Glauber dynamics of the hard-core gas on the triangular lattice with a site on every edge

Every site of the triangular lattice with a site on every edge (each corner site has 6 neighbours; each edge site has 2 neighbours) has a particle (●) or none (○). A configuration's weight has a factor 0 per bond with both ends occupied, 3 per particle on corner sites and 1/3 per particle on edge sites. At rate 1 each site is redrawn given the rest. Bound the generator's least nonzero decay rate Δ, for all large periodic systems whose sides are multiples of 6 cells.

All bounds and ranges are rounded outwards (lower limits down, upper ones up). The percentage width comes from the printed bounds.

Dobrushin's bound. A one-site difference between two coupled copies heals at rate 1. It spreads to a neighbour no faster than its influence, the total variation by which it changes that neighbour's law. So Δ ≥ 1 − Σ influence. Throughout, outside neighbours are treated as independent, even if shared or adjacent, which only adds cases. A site's law, as one neighbour (the partner) changes, with one row for each value of its odds:
other neighbours | odds ●:○ without the partner | P(●) if the partner is ●, ○ | influence
corner site:
●●●●● | 0:1 | 0, 0 | 0
○○○○○ | 3:1 | 0, 3/4 | 3/4
edge site:
● | 0:1 | 0, 0 | 0
○ | 1:3 | 0, 1/4 | 1/4
Here 1 − max(6·1/4, 2·3/4) is −1/2, so it fails.

Pairs. Minus the generator is a sum H of projectors hₓ = 1 − (conditional average over site x), which commute unless adjacent, so H² ≥ H + Σ{h,h′} over bonds. Also {h,h′} ≥ −c(th + h′/t) for any t > 0, with c the two sites' maximal correlation given the rest. The largest distinct values:
their odds without each other | joint weights | c²
3:1, 1:3 | [[0,9], [1,3]] | 9²/(9·4·1·12) = 3/16
So c ≤ 0.4331. Then weighting corner and edge sites 7:4 multiplies each term by the neighbour's weight over the site's, and 1 − max((24/7)·0.4331, (7/2)·0.4331) is about −0.52, so it fails.

Clusters. A semidefinite program shares the products in H² among the bonds and the connected sets of k sites, so that each set's Σb{h,h′} + Σah is ≥ 0 for every boundary. Then Δ ≥ 1 − Σa, summed over the sets that contain a site.
k | shapes | boundary cases | Δ ≥ (each a constant) | Δ ≥ (each a depends on the neighbours) | unknowns in the latter | seconds
2 | 1 | 3 | fails (≈ −0.50) | fails (≈ −0.50) | 2 | 0.01
3 | 2 | 11 | fails (≈ −0.061) | fails (≈ −0.061) | 10 | 0.02
4 | 2 | 18 | fails (≈ −0.021) | fails (≈ −0.021) | 16 | 0.06
5 | 4 | 40 | 0.0130 | 0.0130 | 35 | 0.2
Without the positive products of non-neighbours, k = 5 gives none.

Upper bound. Δ ≤ ⟨H²⟩/⟨H⟩ for any test function. Take Σεₓuₓ, with u = 1, 0 on ●, ○ and ε alternating in sign, of size 4:3 on corner and edge sites. With dₓ = hₓuₓ, the ratio is 1 + 2Σ_bonds Re(ε*ε′)⟨dd′⟩/Σ_sites |ε|²⟨d²⟩. Each average lies between its extremes over all boundary conditions of a surrounding patch:
patch | ⟨d²⟩ corner | ⟨d²⟩ edge | ⟨dd′⟩ | Δ ≤
8 sites (0.03 s) | 0.087 to 0.184 | 0.015 to 0.123 | 0.0061 to 0.0433 | 0.860
10 sites (0.03 s) | 0.087 to 0.176 | 0.015 to 0.123 | 0.0061 to 0.0433 | 0.857
14 sites (0.05 s) | 0.087 to 0.162 | 0.0174 to 0.0766 | 0.0073 to 0.0239 | 0.775
20 sites (0.7 s) | 0.087 to 0.159 | 0.026 to 0.0766 | 0.0087 to 0.0191 | 0.729
Per cell, the last is 1 + (−144·0.0087)/(16·0.159 + 27·0.0766). So 0.0130 ≤ Δ ≤ 0.729, a width of 98% of the upper bound.